Barta bounds for the 1sσ level of FO¹⁶⁺ at R = 0.15

An electron in ℝ³ has H = −½Δ − 9/r_A − 8/r_B in atomic units, with A and B fixed 0.15 apart. With ξ = (r_A+r_B)/0.15 and η = (r_B−r_A)/0.15, 1sσ is f(ξ)g(η), where f has no node and g has no node. We enclose its energy E without any integral.

Bounds are rounded outwards (lower ones down, upper ones up). Gaps come from the printed bounds.

The atomic ψ = exp(−9r_A) has Hψ/ψ = −81/2 − 8/r_B, which has no floor. With both cusps, exp(−9r_A − 8r_B) has Hψ/ψ = −145/2 − 72cos θ, where AB subtends θ at the electron, so −289/2 ≤ E ≤ −1/2.

For E = −(800/9)p², 2r_Ar_B(H−E) acts on fg as the sum of
X = −(ξ²−1)∂² − 2ξ∂ + p²(ξ²−1) − 2.55ξ and Y = −(1−η²)∂² + 2η∂ + p²(1−η²) − 0.15η.
X's lowest eigenvalue α and Y's lowest β grow with p and cancel at 1sσ, so α + β ≥ 0 at some p proves E ≥ −(800/9)p². By Barta's inequality they lie within the ranges of Xf/f and Yg/g for positive trial functions.

From below, take p = 1.05, t = (ξ−1)/(ξ+1) in [0,1), and f = (ξ+1)^(0.22) e^(−1.05ξ)h(t). Then Xf/f has the term (2.1×1.22 − 2.55)ξ ≥ 0.012, and the rest is −0.682 − 0.0484t − [t(1−t)²h″ + (1 − 5.76t + 0.56t²)h′]/h. Put h = exp(∫v dt) with v = 0.01. That makes the rest
−0.692 + 0.0091t − 0.0054t² − 0.0001t³,
whose turning and end values are −0.6920 at t = 0, −0.6882 at 0.82 and −0.6884 at 1. Adding the ξ term's 0.012, α ≥ −0.680.
Put g = exp(∫v dη) with v = 0.1 + 0.37η. Then Yg/g = 1.1025 − 0.15η − 1.1025η² − (1−η²)(0.38 + 0.074η + 0.1369η²) + 2η(0.1 + 0.37η)
= 0.7225 − 0.024η − 0.1194η² + 0.074η³ + 0.1369η⁴,
whose turning and end values are 0.6900 at η = −1, 0.6826 at −0.86, 0.7237 at −0.09, 0.6980 at 0.54 and 0.7900 at 1. So β ≥ 0.682, α + β ≥ 0.002, and E ≥ −(800/9)(1.05)² ≥ −98.0. Here and below, coefficients are shown rounded, but each step and value uses the exact ones.

From above, take p = 1.03, and f = (ξ+1)^(0.23) e^(−1.03ξ)h(t). Then Xf/f has the term (2.06×1.23 − 2.55)ξ ≤ −0.0162, and the rest is −0.704 − 0.053t − [t(1−t)²h″ + (1 − 5.66t + 0.54t²)h′]/h. Put h = exp(∫v dt) with v = 0.01. That makes the rest
−0.714 + 0.004t − 0.005t² − 0.0001t³,
whose turning and end values are −0.714 at t = 0, −0.713 at 0.34 and −0.716 at 1. Adding the ξ term's −0.0162, α ≤ −0.72.
Put g = exp(∫v dη) with v = 0.08 + 0.35η. Then Yg/g = 1.061 − 0.15η − 1.061η² − (1−η²)(0.356 + 0.056η + 0.123η²) + 2η(0.08 + 0.35η)
= 0.705 − 0.046η − 0.127η² + 0.056η³ + 0.123η⁴,
whose turning and end values are 0.690 at η = −1, 0.681 at −0.83, 0.708 at −0.17, 0.658 at 0.66 and 0.710 at 1. So β ≤ 0.71, α + β ≤ −0.01, and E ≤ −(800/9)(1.03)² ≤ −94.3.

At p = 1.05, α's floor −0.680 becomes −0.719 without the coefficient 0.01. At p = 1.05, β's floor 0.682 becomes 0.58 without the coefficient 0.1 and −0.05 without the coefficient 0.37. Without (ξ+1)^(0.22), Xf/f would fall like −0.45ξ and give no bound.

Tuning p and the polynomials in the two exponents, of the listed degrees in t and η, gives these bounds on E. It starts from a fit to the finite-difference results below. The slack is how far the floors lie under α and β at the true p.
degrees | lower | upper | gap/(−E) | slack under α, β | time
0, 0 | −158 | −82 | 79% | 0.04, 0.9 | 4 ms
0, 1 | −145 | −84 | 63% | 0.04, 0.7 | 70 ms
1, 2 | −97.2 | −95.5 | 1.8% | 0.0007, 0.02 | 0.1 s
1, 3 | −97.0 | −95.7 | 1.3% | 0.0007, 0.01 | 0.1 s
2, 4 | −96.464 | −96.378 | 0.089% | 2×10⁻⁵, 0.001 | 0.1 s
3, 6 | −96.4171 | −96.4130 | 0.0043% | 1×10⁻⁶, 5×10⁻⁵ | 0.2 s
4, 8 | −96.41526 | −96.41508 | 0.00019% | <10⁻⁶, 2×10⁻⁶ | 0.2 s

Finite differences, uncertified, give E ≈ −96.4152 and α = −β ≈ −0.7003. At degree 2, the best Yg/g touches its floor at −0.79 (weight 0.31) and 0.54 (weight 0.69), the weights being the Lagrange multipliers of the search for the highest floor. As a distribution these have ⟨η⟩ = 0.13 and ⟨η²⟩ = 0.39, against the true 0.06 and 0.37.